One electron on the bare nuclei of C₂H₂Cl₂ (SMILES Cl/C=C\Cl)

The 6 nuclei of C₂H₂Cl₂ are fixed by this idealized Z-matrix, in bohr and degrees:
Cl1
C2 Cl1 3.25
C3 C2 2.5 Cl1 126
Cl4 C3 3.25 C2 126 Cl1 0
H5 C2 2.05 Cl1 112 C3 180
H6 C3 2.05 C2 123 Cl1 180
One nonrelativistic electron in ℝ³ has H = −½Δ − Σ Zᵢ/rᵢ in atomic units. We enclose the deepest levels of this ion, C₂H₂Cl₂⁴⁷⁺.

Bounds are rounded outwards (lower ones down, upper ones up). Percentages come from the printed numbers.

Near a nucleus Z, the other 5 attract by Φ + U₁ + U₂ + …, where the multipole Uₗ has the angular mean square (Mₗrˡ)²/(2l+1), so M₁ is the field. Its 1s level should be near e = −Z²/2 − Φ. Distances are shown rounded, but all sums use them unrounded.
Cl1: Φ = 6/3.25 + 6/5.13 + 17/6.32 + 1/4.44 + 1/7.03 ≈ 6.071, so e ≈ −150.571. The fields, 0.57 from C2, 0.43 from Cl4, 0.23 from C3, 0.051 from H5 and 1 more, combine to M₁ = 1.17; M₂ = 0.238 and M₃ = 0.058.
Cl4: Φ = 17/6.32 + 6/5.13 + 6/3.25 + 1/7.02 + 1/4.42 ≈ 6.073, so e ≈ −150.573. The fields, 0.57 from C3, 0.43 from Cl1, 0.23 from C2, 0.051 from H6 and 1 more, combine to M₁ = 1.17; M₂ = 0.238 and M₃ = 0.058.

Cutting space into disjoint balls and their exterior, with Neumann conditions, lowers every level. For a nucleus alone in a ball of radius d, the slopes of hydrogen's regular s and p solutions at Zd give floors, in units of Z²: Cl (d = 0.9) has its first two levels above −0.501×289 and −0.126×289; C (d = 0.7) has no level under −0.522×36; H (d = 0.6) has no level under −2.557. In Cl1's ball the others attract by at most Σ Z/(distance − 0.9) ≈ 6/2.35 + 6/4.23 + 17/5.42 + 1/3.54 + 1/6.13, which rounds up to 7.6. The exterior's potential is harmonic, so it is lowest on some ball's surface. For each ball, here are that attraction, the floors under its first two levels, and the floor under the potential on its surface.
ball | others | first | second | surface
Cl1, Cl4 | 7.6 | −152.4 | −44.1 | −26.5
C2, C3 | 14.9 | −33.7 | – | −23.5
H5 (the worst H) | 13.3 | −15.9 | – | −15.0
So at most 2 levels lie under ρ = −44.1, set by Cl1's second level, and the ground energy is at least −152.4, against −1152 for the united atom. The balls tried give no ρ a full hartree above the 1s levels of C, so those aren't enclosed.

With that count, Temple's lower bound lies about σ²/(−44.1 − e) under the energy of a trial function with variance σ². A plain 1s has σ² ≈ M₁²/Z² + 9M₂²/2Z⁴ + 45M₃²/Z⁶. The factor 1 + Σ Uₗ(1/(lZ²) + r/((l+1)Z)), over l ≤ L, cancels those multipoles and gains about 9M₁²/4Z⁴ + 15M₂²/2Z⁶ + 525M₃²/8Z⁸.
Cl1: σ² ≈ 1.17²/289 + 0.238²/18560 + 0.058²/536390 ≈ 0.0047, and with every remainder bounded it is at most 0.0048, costing 0.0048/106 = 4.5×10⁻⁵. Polarizing gains 3.7×10⁻⁵ + 1.8×10⁻⁸ + 3.2×10⁻¹¹, and leaves σ² ≤ 3.3×10⁻⁶, 1.7×10⁻⁸, 9.8×10⁻⁹ for L = 1, 2, 3.
Cl4: σ² ≈ 1.17²/289 + 0.238²/18560 + 0.058²/536390 ≈ 0.0047, and with every remainder bounded it is at most 0.0048, costing 0.0048/106 = 4.5×10⁻⁵. Polarizing gains 3.7×10⁻⁵ + 1.8×10⁻⁸ + 3.2×10⁻¹¹, and leaves σ² ≤ 3.3×10⁻⁶, 1.7×10⁻⁸, 9.8×10⁻⁹ for L = 1, 2, 3.

Lehmann's method treats the 2 functions together: if (H−λ)(H−ρ) is negative on the span of m of them, m levels lie between λ and ρ. Terms between sites are bounded by Cauchy–Schwarz. This and Ritz's upper bounds take 0.1 s of interval arithmetic. The table has each level's enclosure without polarization, its widths before rounding as L grows, and the best enclosure.
level | near | L=0 | widths at L=1, 2, 3 | best | width/Φ
1 | Cl4 | [−150.573018, −150.572972] | 3×10⁻⁸, 2×10⁻¹⁰, 9×10⁻¹¹ | [−150.573009508, −150.573009507] | 2×10⁻⁸%
2 | Cl1 | [−150.571537, −150.571492] | 3×10⁻⁸, 2×10⁻¹⁰, 9×10⁻¹¹ | [−150.571529350, −150.571529349] | 2×10⁻⁸%

Only the rounding of the Z-matrix makes Φ differ within {Cl1, Cl4}, which symmetry would make equivalent. To more digits Cl1's e is in [−150.5714925, −150.5714924], so level 2 lies between 3.68×10⁻⁵ and 3.70×10⁻⁵ below it. The balls' −152.4 was 1.2% too low.